Rotational levels of ²⁷Al³¹P⁺ up to J = 60

For the ⁴Σ⁻ state of ²⁷Al³¹P⁺, with electron spin ignored, let ρ = r/(2.502 Å) > 0 be the scaled bond length and z = 1 − 1/ρ. At rotational quantum number J, in cm⁻¹,

H_J = 0.1867(−d²/dρ² + J(J + 1)/ρ²) + V, V = 78500z² − 220000z³ + 158000z⁴ + 182000z⁵ + 1400000z⁶.

The constant B = 0.1867 belongs to the reduced mass 14.42 u. V was fitted to B3LYP/def2-TZVPP energies from 2.26 to 3.00 Å (rms error 0.5 cm⁻¹ about its unrounded minimum) and made to keep a single well outside that range; the rounded numbers define H_J.

Bound the lowest eigenvalue E(J) for J ≤ 60, and the rotational constant B₀ = 0.1867⟨1/ρ²⟩ of the J = 0 state. All claims are about this model, not about experiment.

Bounds, including the coefficients of linear ones, the range of B₀'s percentage change and any figure marked "at least", are rounded outwards (lower ones down, upper ones up). Gaps and percentages come from the printed numbers.

By Sturm's theorem V ≥ 41860(z − 0.0009)² − 0.08 for all z < 1. The right side is Kratzer's potential, 41860/ρ² − 83644.65/ρ + 41784.61. Its 1/ρ² term joins the centrifugal one, leaving a Coulomb problem at any J. With g = 41860/0.1867 = 224209.963 and n = ½ + √(g + (J + ½)²),

E(J) ≥ 41860·0.9991²·(1 − g/n²) − 0.08.

At J = 0, n = 474.008408 and E ≥ 88.0; at J = 60, n = 477.857531 and E ≥ 757.0. The curve 41800(z − 0.0009)² − 1, also under V and with its own g = 223888.591, gives a lower bound β on the next level when n is raised by 1.

Trial functions ρ^p exp(−bρ) have rational moments. For J = 0 take p = 645.1 and b = 642, so that (1290.2 − k)⟨zᵏ⁺¹⟩ = (6.2 − 2k)⟨zᵏ⟩ + k⟨zᵏ⁻¹⟩ and ⟨z⟩ = 0.00481, ⟨z²⟩ = 0.00079133, ⟨z³⟩ = 8.812×10⁻⁶, ⟨z⁴⟩ = 1.85×10⁻⁶, ⟨z⁵⟩ = 2.48×10⁻⁸ and ⟨z⁶⟩ = 7.11×10⁻⁹. The kinetic energy is 0.1867·642²/1289.2 = 59.689 and ⟨V⟩ = 62.119 − 1.939 + 0.292 + 0.005 + 0.010. The sum ε, rounded up below, is an upper bound, and with the variance σ² Temple's lower bound is ε − σ²/(β − ε).

J | Kratzer's bound | p | b | ε | σ² | β | Temple's bound
0 | 88.0 | 645.1 | 642 | 120.18 | 133 | 262.3 | 119.24
15 | 132.6 | 643.5 | 640 | 164.57 | 133 | 306.5 | 163.62
30 | 260.1 | 639.5 | 635 | 291.89 | 133 | 433.3 | 290.94
45 | 469.1 | 632.3 | 626 | 501.29 | 132 | 640.9 | 500.33
60 | 757.0 | 622.7 | 614 | 791.32 | 132 | 927.1 | 790.34

At J = 60 the gap between the bounds, relative to the rotational energy 671.1, is 5.1% with Kratzer's curve (100 ms) and 0.15% with Temple's (70 ms, given β). Mixing in the powers ρ^(p−2) to ρ^(p+2) gives [791.1192, 791.1244], or 0.00077% (4 ms, given β, p and b), and with ρ^(p−4) to ρ^(p+4) the gap is 3.3×10⁻⁶% (6 ms). Those nine functions give 119.994304 ≤ E(0) ≤ 119.994323, 164.380764 ≤ E(15) ≤ 164.380783, 291.700058 ≤ E(30) ≤ 291.700078, 501.096101 ≤ E(45) ≤ 501.096122 and 791.123869 ≤ E(60) ≤ 791.123891.

H_J is linear in λ = J(J + 1), so E is a minimum of linear functions and concave in λ. It lies above the chord from λ = 0 to 3660, and below the line given by the J = 0 trial function, whose ⟨1/ρ²⟩ is 1284²/(1290.2·1289.2). For all 61 values of J at once,

119.994 + 0.183368λ ≤ E(J) ≤ 120.18 + 0.185054λ.

At J = 30 (λ = 930) this reads 290.52624 ≤ E ≤ 292.28022. The chord loses 1.2 there, against 32 for Kratzer's curve.

B₀ is the slope at λ = 0, so it lies between the slopes of the chords on either side. The operator is just as well defined for the unphysical λ = ±¼. Thirteen functions give E ≥ 119.948058583 at λ = −¼, E ≤ 119.994321692 at 0 and E ≥ 120.040584711 at ¼, so 0.18505207 ≤ B₀ ≤ 0.18505244. Zero-point motion thus changes the rotational constant of ²⁷Al³¹P⁺ by −0.8827% to −0.8824%. Dunham's first-order estimate, with ω = 2√(0.1867·78500) and a₁ = −220000/78500 − 2, is B + 3B²(1 + a₁)/ω = 0.18505772, too high by at least 5.2×10⁻⁶.

Concavity also makes the rigid rotor E(0) + B₀λ an upper bound. Its certified excess, beside the usual centrifugal estimate (0.1867²/78500)λ², is:

J | excess | estimate
15 | [0.02601, 0.02615] | 0.025577
30 | [0.39265, 0.39304] | 0.38405
45 | [1.95596, 1.95678] | 1.9027
60 | [6.1609, 6.1624] | 5.948

At J = 60 the estimate is too low by at least 0.21.

Gaps and ratios use the printed bounds unless stated. Intermediate decimals and uncertified values are each rounded from full precision.